Electron capture from Be³⁺ (n = 3) into Na¹⁰⁺ (n = 7)

An electron in ℝ³ has H = −½Δ − 11/r_A − 4/r_B in atomic units, with A and B fixed R apart. In ξ = (r_A+r_B)/R and η = (r_B−r_A)/R, the level 7hπ of NaBe¹⁴⁺ has axial angular momentum m = 1, one node in ξ and 4 nodes in η, and 8iπ has one more in η (the names are those of the united atom). How close do their energies E come for 12 ≤ R ≤ 20?

Bounds are rounded outwards (lower ones down, upper ones up). Percentages and the tables' bounds on the gap come from the printed numbers.

A's n = 7 parabolic state with n₁ = 1, n₂ = 4 has E ≈ −121/98 − 4/R − 126/(11R²) − 588/(121R³), and B's n = 3 state with n₂ = 0 has E ≈ −8/9 − 11/R + 99/(8R²) + 99/(16R³). To order 1/R these uncertified curves meet at 7/(305/882) = 20.2, and with all their terms at 15.7. Their combinations have 4 + 0 = 4 or 5 nodes in η.

With E = −2p²/R², 2r_Ar_B(H−E) is the sum of X = −∂(ξ²−1)∂ + 1/(ξ²−1) + p²(ξ²−1) − 15Rξ on ξ > 1 and Y = −∂(1−η²)∂ + 1/(1−η²) + p²(1−η²) − 7Rη on |η| < 1. Both levels use X's second eigenvalue α, with Y's fifth or sixth β. Those never coincide, so 7hπ and 8iπ can't cross. As α + β grows with p and vanishes at a level, the level is above a trial energy exactly when α + β > 0 there. On Laguerre and Legendre series, X and Y are diagonal plus a sum of squares. Dropping the squares beyond a cut gives exact floors under α and β, and zeroing the coefficients beyond it gives ceilings.
At R = 16.005 and p = 14.0045, 7hπ has α ≤ −156.556 and β ≤ 156.554, so α + β ≤ −0.002, and 8iπ has α ≥ −156.557 and β ≥ 156.565, so α + β ≥ 0.008. In Y, 196.1(1−η²) − 112.0η crests at η = −0.29 with the value 212.1, 55.5 above 7hπ's β ≈ 156.6, so the electron has to tunnel from B to A.

At 16.005, cuts at N Laguerre and L Legendre terms give:
N | L | 7hπ | 8iπ | apart by at least | time
3 | 15 | [−1.64, −1.52] | [−1.57, −1.48] | overlap | 30 ms
4 | 17 | [−1.571, −1.531] | [−1.532, −1.523] | overlap | 30 ms
4 | 19 | [−1.5349, −1.5311] | [−1.5319, −1.5305] | overlap | 30 ms
4 | 21 | [−1.53185, −1.53124] | [−1.53170, −1.53112] | overlap | 40 ms
5 | 24 | [−1.531315, −1.531311] | [−1.531192, −1.531187] | 0.000119 | 30 ms
6 | 24 | [−1.531312, −1.531311] | [−1.531189, −1.531187] | 0.000122 | 30 ms

From 12 to 20 the two trade places. The last column has each one's probability (uncertified) of being on B's side of the crest in Y's potential.
R | 7hπ | 8iπ | gap ≤ | on B
12 | [−1.731, −1.730] | [−1.656, −1.655] | 0.076 | >0.99, 0.01
15.99 | [−1.53184, −1.53183] | [−1.53157, −1.53156] | 0.00028 | 0.94, 0.06
16 | [−1.53148, −1.53147] | [−1.53133, −1.53132] | 0.00016 | 0.77, 0.23
16.005 | [−1.5313116, −1.5313115] | [−1.5311878, −1.5311877] | 0.000124 | 0.50, 0.50
16.01 | [−1.53118, −1.53117] | [−1.53103, −1.53102] | 0.00016 | 0.23, 0.77
16.02 | [−1.53094, −1.53093] | [−1.53067, −1.53066] | 0.00028 | 0.05, 0.95
20 | [−1.465, −1.464] | [−1.410, −1.409] | 0.056 | <0.01, >0.99

A table says nothing between its rows, but the product RE falls as R grows, by the virial theorem. So on a stretch [x, y] the gap is at least (y × 8iπ's floor at y − x × 7hπ's ceiling at x)/y. For instance,
on [19.28, 20], (19.28×1.473 − 20×1.41)/20 ≥ 0.00997;
on [18.69, 19.28], (18.69×1.482 − 19.28×1.428)/19.28 ≥ 0.00864;
on [18.21, 18.69], (18.21×1.489 − 18.69×1.444)/18.69 ≥ 0.00675;
on [16.0056, 16.00625], (16.0056×1.531293 − 16.00625×1.53115)/16.00625 ≥ 8.08×10⁻⁵;
on [16.00495, 16.0056], (16.00495×1.531313 − 16.0056×1.53117)/16.0056 ≥ 8.08×10⁻⁵;
on [16.0043, 16.00495], (16.0043×1.531332 − 16.00495×1.53119)/16.00495 ≥ 7.98×10⁻⁵;
on [12.35, 12.95], (12.35×1.708 − 12.95×1.618)/12.95 ≥ 0.0108;
on [12, 12.35], (12×1.73 − 12.35×1.641)/12.35 ≥ 0.0399.
89 stretches prove a gap of at least 7.00×10⁻⁵, 147 stretches (3.8 s) prove 0.000115, and 256 stretches (9.0 s) prove 0.000122. So the least gap is in [0.000122, 0.000124], which fixes it to 1.6%; its top end is 0.014% of Be³⁺'s n = 3 binding energy.

The slopes of the two series differ by 7/R² − 47.7/R³ − 33.1/R⁴ = 0.0152 at R = 16.0. With that, Landau–Zener theory (no bound) gives even odds of capture in one passage at the radial speed π(0.000124)²/(2 ln 2 × 0.0152) = 2.3×10⁻⁶.